A particle in a wavy disc with the harmonics 2, 3 and 5

A hard wall follows (1.5ρ cos t, ρ sin t), with ρ = 1 + 0.1 cos 2t + 0.1 cos 3t + 0.05 cos 5t. Bound the lowest eigenvalue λ of the continuum −∇² inside.

Bounds, including those on the sums u and v, are rounded outwards (lower ones down, upper ones up). Percentages come from the printed bounds.

The area is 1.516875π, so Faber–Krahn gives λ ≥ 3.812. In polar coordinates, these two sums solve −∇²ψ = k²ψ exactly, for k = 2.1 and 2.19:

u = J₀(2.1r) − 0.15 J₁(2.1r) cos θ + 0.83 J₂(2.1r) cos 2θ + 0.17 J₃(2.1r) cos 3θ + 0.03 J₄(2.1r) cos 4θ + 1.9 J₅(2.1r) cos 5θ
v = J₀(2.19r) − 0.22 J₁(2.19r) cos θ + 0.73 J₂(2.19r) cos 2θ + 0.08 J₃(2.19r) cos 3θ − 0.29 J₄(2.19r) cos 4θ + 1.1 J₅(2.19r) cos 5θ

Along the part of the wall that symmetry doesn't repeat, with each term rounded to four decimals and left out if that gives zero:

t | r, θ | u on the wall | v on the wall
0° | 1.875, 0.0° | −0.4005 + 0.0063 + 0.3147 + 0.0726 + 0.0082 + 0.2374 = 0.2387 | −0.3880 + 0.0232 + 0.2457 + 0.0347 − 0.0861 + 0.1591 = −0.0114
15° | 1.722, 10.1° | −0.3933 − 0.0130 + 0.3443 + 0.0588 + 0.0051 + 0.1100 = 0.1119 | −0.4020 − 0.0052 + 0.2841 + 0.0287 − 0.0543 + 0.0746 = −0.0741
30° | 1.401, 21.1° | −0.2400 − 0.0504 + 0.2985 + 0.0229 + 0.0004 − 0.0198 = 0.0116 | −0.2825 − 0.0643 + 0.2635 + 0.0116 − 0.0041 − 0.0137 = −0.0895
45° | 1.140, 33.7° | 0.0061 − 0.0651 + 0.1372 − 0.0064 − 0.0013 − 0.0298 = 0.0407 | −0.0462 − 0.0912 + 0.1251 − 0.0033 + 0.0150 − 0.0209 = −0.0215
60° | 1.002, 49.1° | 0.1637 − 0.0558 − 0.0445 − 0.0209 − 0.0012 − 0.0070 = 0.0343 | 0.1130 − 0.0802 − 0.0411 − 0.0109 + 0.0132 − 0.0049 = −0.0109
75° | 0.928, 68.1° | 0.2541 − 0.0324 − 0.2043 − 0.0187 + 0.0111 = 0.0098 | 0.2059 − 0.0471 − 0.1896 − 0.0098 − 0.0004 + 0.0078 = −0.0332
90° | 0.900, 90.0° | 0.2876 − 0.2719 + 0.0008 = 0.0165 | 0.2406 − 0.2528 − 0.0094 = −0.0216
105° | 0.974, 111.9° | 0.1975 + 0.0321 − 0.2175 + 0.0211 − 0.0140 = 0.0192 | 0.1476 + 0.0463 − 0.2011 + 0.0110 − 0.0005 − 0.0098 = −0.0065
120° | 1.174, 130.9° | −0.0313 + 0.0496 − 0.0523 + 0.0301 − 0.0020 + 0.0144 = 0.0085 | −0.0834 + 0.0689 − 0.0475 + 0.0155 + 0.0225 + 0.0101 = −0.0139
135° | 1.410, 146.3° | −0.2465 + 0.0441 + 0.1549 + 0.0099 − 0.0027 + 0.0758 = 0.0355 | −0.2884 + 0.0559 + 0.1365 + 0.0050 + 0.0294 + 0.0523 = −0.0093
150° | 1.522, 158.9° | −0.3191 + 0.0368 + 0.2979 − 0.0263 + 0.0005 + 0.0280 = 0.0178 | −0.3513 + 0.0425 + 0.2576 − 0.0131 − 0.0052 + 0.0192 = −0.0503
165° | 1.476, 169.9° | −0.2920 + 0.0444 + 0.3786 − 0.0479 + 0.0033 − 0.0595 = 0.0269 | −0.3285 + 0.0537 + 0.3301 − 0.0240 − 0.0363 − 0.0409 = −0.0459
180° | 1.425, 180.0° | −0.2575 + 0.0513 + 0.4034 − 0.0523 + 0.0039 − 0.0809 = 0.0679 | −0.2982 + 0.0644 + 0.3547 − 0.0264 − 0.0431 − 0.0558 = −0.0044

A fine grid with a bound on the second derivative proves u ≥ 0.0076 and v ≤ −0.0042 on the whole wall. As v(0) = 1, a nodal domain of v lies inside, so λ ≤ 2.19² = 4.7961. If u were negative somewhere inside, that nodal domain would have the level 2.1², and so by Faber–Krahn an area of at least 1.311π. For r ≤ 0.5, |Jₘ(x)| ≤ (x/2)ᵐ/m! gives u ≥ J₀(1.05) − 0.198 > 0. The remaining area 1.266875π is too small. So u is positive, and by Barta λ ≥ 2.1² = 4.41. Linear programs for the coefficients, which must leave a margin for the gaps in the grid, give:

highest order | lower | upper | gap/upper | time
0 | 1.64 | none found | – | 0.2 s
1 | 1.99 | 7.15 | 72% | 0.4 s
2 | 4.16 | 5.06 | 18% | 0.5 s
4 | 4.29 | 4.88 | 12% | 0.9 s
7 | 4.49 | 4.70 | 4.5% | 1.1 s
11 | 4.575 | 4.627 | 1.1% | 1.6 s
17 | 4.588 | 4.614 | 0.56% | 1.9 s

The best lower bound, 4.588, beats Faber–Krahn by 20%.